Three charges in a plane, odd under reflection: bounding the mean inverse distance of particle 2 from particle 3 from both sides by a moment bootstrap

Particles 1 and 2 move in the xy plane with masses 1 and 10 and charges −1 and −1, around a fixed particle 3 of charge 1.5. The distances of 1 and 2 from 3 are a and b, and from each other u. Throughout, ∇² stands for Σ∇ᵢ²/mᵢ and ∇f·∇g for Σ∇ᵢf·∇ᵢg/mᵢ, summed over the moving particles. E is the lowest level with orbital angular momentum 0 whose spatial wave function is odd under y → −y. In units with ħ = 1, in which the Coulomb energy of unit charges at unit distance is 1,
  H = −∇²/2 + V, with V = −3/(2a) − 3/(2b) + 1/u.
Take it as known from a trial state that E ≤ −5.0559. The trial state's other means are not bounds, however. The task is to bound the mean inverse distance of particle 2 from particle 3 in the exact state, without a basis set.

The configurations are |a − b| ≤ u ≤ a + b. The cosines of the triangle's angles at 1, 2 and 3 are c₁ = (a² + u² − b²)/(2au), c₂ = (b² + u² − a²)/(2bu) and c = (a² + b² − u²)/(2ab). The Cartesian coordinates x₁, y₁, x₂, y₂ are measured from 3. The lowest state is unique and has no nodes beyond those that its symmetry forces, so it is χ times a function of a, b and u, where χ = x₁y₂ − y₁x₂. As ∇²χ = 0, ∇²(χf) = χΔf, where Δf = ∇²f + 2∇χ·∇f/χ. Then
  |∇a|² = 1, |∇b|² = 1/10, |∇u|² = 11/10, ∇a·∇b = 0, ∇a·∇u = c₁, ∇b·∇u = c₂/10, Δa = 3/a, Δb = 3/(10b), Δu = 33/(10u).
The quantity to bound is the mean of O = 1/b. In the trial state, which comes from a large variational calculation, this mean is about 6.67 (computed).

Let ψ be the lowest state, ⟨X⟩ the mean of X with weight |ψ|², and g = ∇ ln(ψ/χ). For any function f, ⟨f(H − E)⟩ = 0, which after integrating by parts reads
  ⟨f|g|²/2 + f(V − E) − Δf/4⟩ = 0.
For any vector field Y, integrating by parts gives
  ⟨Y·g + div Y/2⟩ = 0,
where div includes the weight |χ|², so that div(h∇v) = ∇h·∇v + hΔv. Here Y and ∇f must stay bounded near the charges, have no jumps, and grow at most like a power, so that no boundary term is left. The bootstrap keeps a few of these identities, forgets that they come from a wave function, and allows any probability distribution of the configuration and of g that satisfies them. The bound is the most extreme mean of any allowed distribution. An identity that this distribution already satisfies can't improve it alone. One that it violates may not either, if other distributions tie with it. To prove a bound, add the identities with multipliers, so that f and Y become sums, and κ multiplies the virial theorem, ⟨|g|²/2 − V′/2⟩ = 0, where V′ is the derivative of V with respect to a dilation, which multiplies each term by its degree in length. Completing the square in g gives
  ⟨f(V − E) − κV′/2 − Δf/4 + div Y/2 − |Y|²/(2(f + κ))⟩ ≤ 0, provided that f ≥ 0 and f + κ ≥ 0.
As f ≥ 0, this stays true with E raised to −5.0559. Call the function in these brackets U. Then if O + U ≥ C everywhere, ⟨O⟩ ≥ C, and if O − U ≤ C everywhere, ⟨O⟩ ≤ C. “Proved” means that this was verified rigorously for all configurations by Bernstein subdivision. Proved bounds are rounded outwards. Limits are for ε → 0⁺, and a vanishing probability can still add to a mean that is large there. The distributions are rounded, so they meet even the kept identities only to within about 3% of their terms.

Each round scans a list of 26 simple identities (27 for the upper bound) for single additions, taking each f with its matching Y. It also looks for groups, by adding all the identities up to some degree and, if they gain, dropping the least useful in turn. It sets aside additions that gain too little, are numerically doubtful, or would bring more than 8 new identities or 18 in all. Of the rest it keeps the one with the largest estimate of ln(old gap/new gap)/(n + 1), even if another has a better bound. Here n is the number of identities added, and the gap is to the trial state's mean of O. Any other additions shown are picked afterwards, and only if their bounds are worse and don't nearly tie. The tests on the distributions also come afterwards, and play no part in the choice.

First the lower bound. Start with (1), (2) and (3):
  (1) f = 1: ⟨|g|²⟩/2 − 3⟨1/a⟩/2 − 3⟨1/b⟩/2 + ⟨1/u⟩ − E = 0.
  (2) Y = ∇a: ⟨∇a·g⟩ + 3⟨1/a⟩/2 = 0.
  (3) Y = ∇b: ⟨∇b·g⟩ + 3⟨1/b⟩/20 = 0.
With f = 2.26 and Y = 2.3∇a + 16∇b, ⟨O⟩ ≥ 4.59 is proved.
The allowed distribution with the smallest ⟨O⟩ is about this one (computed), which no wave function has:
  probability 1 at a = 1/ε + 1, b = 1, u = 1/ε (particle 1 far away, in line on the same side of 3), with g = −∇a − 7.08∇b
  probability 3.7ε at a = 1 + ε, b = ε, u = 1 (particle 2 at 3, in line on the same side of 3), with g = −∇a − 7.08∇b
  probability 0.67ε at a = ε, b = 1 + ε, u = 1 (particle 1 at 3, in line on the same side of 3), with g = −∇a − 7.08∇b

Round 1. Some of the candidate identities, tested on this distribution with E = −5.0559:
  (4) f = b: ⟨b|g|²⟩/2 − 3⟨1/b⟩/40 − 3/2 − 3⟨b/a⟩/2 + ⟨b/u⟩ − E⟨b⟩ = 0.
    Here the left side is 3.01 − 0.35 − 1.50 − 1.01 + 0 + 5.06 ≈ 5.21.
  (5) Y = b∇a: ⟨b∇a·g⟩ + 3⟨b/a⟩/2 = 0.
    Here the left side is −1.00 + 1.01 ≈ 0.01.
  (6) f = a: ⟨a|g|²⟩/2 − 3⟨1/a⟩/4 − 3/2 − 3⟨a/b⟩/2 + ⟨a/u⟩ − E⟨a⟩ = 0.
    Here the left side tends to +∞.
  (7) Y = a∇b: ⟨a∇b·g⟩ + 3⟨a/b⟩/20 = 0.
    Here the left side tends to −∞.
  (8) The virial theorem, from ⟨[H, G]⟩ = 0 for the generator G of dilations: ⟨|g|²⟩/2 − 3⟨1/a⟩/4 − 3⟨1/b⟩/4 + ⟨1/u⟩/2 = 0.
    Here the left side is 3.01 − 0.50 − 3.53 + 0 ≈ −1.02.
  (9) Y = ∇u: ⟨∇u·g⟩ + 33⟨1/u⟩/20 = 0.
    Here the left side is −0.292 + 0 ≈ −0.292.
  (10) Y = b∇b: ⟨b∇b·g⟩ + 1/5 = 0.
    Here the left side is −0.708 + 0.200 ≈ −0.508.
  (11) f = u: ⟨u|g|²⟩/2 − 33⟨1/u⟩/40 + 1 − 3⟨u/a⟩/2 − 3⟨u/b⟩/2 − E⟨u⟩ = 0.
    Here the left side tends to +∞.
  (12) Y = u∇a: ⟨u∇a·g⟩ + 3⟨u/a⟩/2 + ⟨c₁⟩/2 = 0.
    Here the left side tends to −∞.
  (13) Y = u∇b: ⟨u∇b·g⟩ + 3⟨u/b⟩/20 + ⟨c₂⟩/20 = 0.
    Here the left side tends to −∞.
Adding identities to those kept so far would give (computed):
  (4), (5), (6), (7) and (8): ⟨O⟩ ≥ 6.39
  (9): no gain (meaning under about 1% of what is left to gain)
  (4), (5) and (10): ⟨O⟩ ≥ 5.61
  (11), (12) and (13): no gain
Keep (4), (5), (6), (7) and (8). Leaving one of them out would give, for example (computed):
  (4), (5), (6) and (7) alone: ⟨O⟩ ≥ 5.97
With f = 1.862 + 0.4a + 0.06b, Y = (1.47 + 0.1b)∇a + (6 + 4a)∇b and κ = −1.2, ⟨O⟩ ≥ 6.38 is proved.
The allowed distribution with the smallest ⟨O⟩ is about this one (computed), which no wave function has:
  probability 0.935 at a = 2.32, b = 0.15, u = 2.47 (in line on opposite sides of 3), with g = −0.93∇a − 9.56∇b
  probability 0.065 at a = 0.7, b = 1, u = 1.7 (in line on opposite sides of 3), with g = −1.6∇a − 8.78∇b
  probability 0.23ε² at a = ε + ε², b = ε², u = ε (both at 3, in line on the same side of 3), with g = −2.2∇a − 9.06∇b
  probability 0.13ε² at a = ε², b = ε + ε², u = ε (both at 3, in line on the same side of 3), with g = −2.2∇a − 9.06∇b

Round 2. Some of the candidate identities, tested on this distribution with E = −5.0559:
  (13) as above.
    Here the left side is −2.30 + 2.33 + 0.05 ≈ 0.08.
  (9) as above.
    Here the left side is −1.92 + 0.69 ≈ −1.23.
  (14) Y = u∇u: ⟨u∇u·g⟩ + 11/5 = 0.
    Here the left side is −4.63 + 2.20 ≈ −2.43.
Adding identities to those kept so far would give (computed):
  (13): no gain
  (9): ⟨O⟩ ≥ 6.446
  (14): ⟨O⟩ ≥ 6.423
Keep (9). With f = 1.76 + 0.398a + 0.07b, Y = (1.37 + 0.1b)∇a + (5 + 4a)∇b − 0.05∇u and κ = −1.2, ⟨O⟩ ≥ 6.43 is proved.
The allowed distribution with the smallest ⟨O⟩ is about this one (computed), which no wave function has:
  probability 0.588 at a = 2.95, b = 0.12, u = 2.83 (in line on the same side of 3), with g = −0.79∇a − 9.64∇b + 0.029∇u
  probability 0.35 at a = 2, b = 0.24, u = 2.24 (in line on opposite sides of 3), with g = −∇a − 9.47∇b + 0.036∇u
  probability 0.062 at a = 0.71, b = 0.85, u = 1.56 (in line on opposite sides of 3), with g = −1.6∇a − 8.69∇b + 0.055∇u
  probability 0.21ε at a = 1/ε, b = 30, u = 1/ε + 30 (particle 1 far away, in line on opposite sides of 3), with g = −10.1∇b
  probability 0.1ε² at a = ε², b = ε + ε², u = ε (both at 3, in line on the same side of 3), with g = −2.4∇a − 8.93∇b + 0.089∇u

Round 3. Some of the candidate identities, tested on this distribution with E = −5.0559:
  (11) as above.
    Here the left side is 13.7 − 0.3 + 1.0 − 1.6 − 25.9 + 13.9 ≈ 0.8.
  (12) as above.
    Here the left side is −2.17 + 1.64 + 0.50 ≈ −0.03.
  (14) as above.
    Here the left side is −1.60 + 2.20 ≈ 0.60.
  (15) Y = a∇a: ⟨a∇a·g⟩ + 2 = 0.
    Here the left side is −2.06 + 2.00 ≈ −0.06.
  (10) as above.
    Here the left side is −0.193 + 0.200 ≈ 0.007.
Adding identities to those kept so far would give (computed):
  (15): no gain
  (10), (11), (12), (14) and (15): ⟨O⟩ ≥ 6.527
  (10): ⟨O⟩ ≥ 6.472
Keep (10), (11), (12), (14) and (15). Leaving one of them out would give, for example (computed):
  (11), (12), (14) and (15) alone: ⟨O⟩ ≥ 6.495
  (10), (11), (12) and (14) alone: ⟨O⟩ ≥ 6.513
With f = 1.048 + 0.67a + 2.06b + 0.06u, Y = (0.9 − 0.6a + 1.5b + 0.8u)∇a + (−0.08 + 7.3a + 20b)∇b + (0.01u − 0.1)∇u and κ = −1, ⟨O⟩ ≥ 6.521 is proved.
One more round was tried, but did not end in a better proved bound.

Now the upper bound. Start with (1), (2) and (3).
With f = 2.33 and Y = 2.33∇a + 30∇b, ⟨O⟩ ≤ 8.7 is proved.
The allowed distribution with the largest ⟨O⟩ is about this one (computed), which no wave function has:
  probability 1 at a = 1/ε + 1, b = 1, u = 1/ε (particle 1 far away, in line on the same side of 3), with g = −∇a − 12.9∇b
  probability 7.7ε at a = 1 + ε, b = ε, u = 1 (particle 2 at 3, in line on the same side of 3), with g = −∇a − 12.9∇b
  probability 0.67ε at a = ε, b = 1 + ε, u = 1 (particle 1 at 3, in line on the same side of 3), with g = −∇a − 12.9∇b

Round 1. Some of the candidate identities, tested on this distribution with E = −5.0559:
  (8) as above.
    Here the left side is 8.82 − 0.50 − 6.53 + 0 ≈ 1.79.
  (11) as above.
    Here the left side tends to +∞.
  (12) as above.
    Here the left side tends to −∞.
  (13) as above.
    Here the left side tends to −∞.
Adding identities to those kept so far would give (computed):
  (8): ⟨O⟩ ≤ 6.83
  (11), (12) and (13): no gain
Keep (8). With f = 0.003, Y = 0.654∇a + 13.2∇b and κ = 1.3, ⟨O⟩ ≤ 6.836 is proved.
The allowed distribution with the largest ⟨O⟩ is about this one (computed), which no wave function has:
  probability 1 at a = 1/ε, b = 2/ε, u = 1/ε (both far away, in line on the same side of 3), with g = −0.5∇a − 10.1∇b
  probability 6.8ε at a = 1 + ε, b = ε, u = 1 (particle 2 at 3, in line on the same side of 3), with g = −0.5∇a − 10.1∇b
  probability 0.33ε at a = ε, b = 1 + ε, u = 1 (particle 1 at 3, in line on the same side of 3), with g = −0.5∇a − 10.1∇b

Round 2. Some of the candidate identities, tested on this distribution with E = −5.0559:
  (4) as above.
    Here the left side tends to +∞.
  (5) as above.
    Here the left side tends to −∞.
  (10) as above.
    Here the left side tends to −∞.
  (12) as above.
    Here the left side tends to −∞.
  (6) as above.
    Here the left side tends to +∞.
  (7) as above.
    Here the left side tends to −∞.
  (9) as above.
    Here the left side is −0.510 + 0 ≈ −0.510.
  (15) as above.
    Here the left side tends to −∞.
Adding identities to those kept so far would give (computed):
  (4), (5) and (10): no gain
  (4), (6), (7) and (12): ⟨O⟩ ≤ 6.712
  (9): no gain
  (6), (7) and (15): no gain
Keep (4), (6), (7) and (12). With f = 0.003 + 0.15a + 0.005b, Y = (0.73 + 0.007u)∇a + (13.2 + 1.5a)∇b and κ = 1.3, ⟨O⟩ ≤ 6.714 is proved.
One more round was tried, but did not end in a better proved bound.

Together, 6.521 ≤ ⟨O⟩ ≤ 6.714.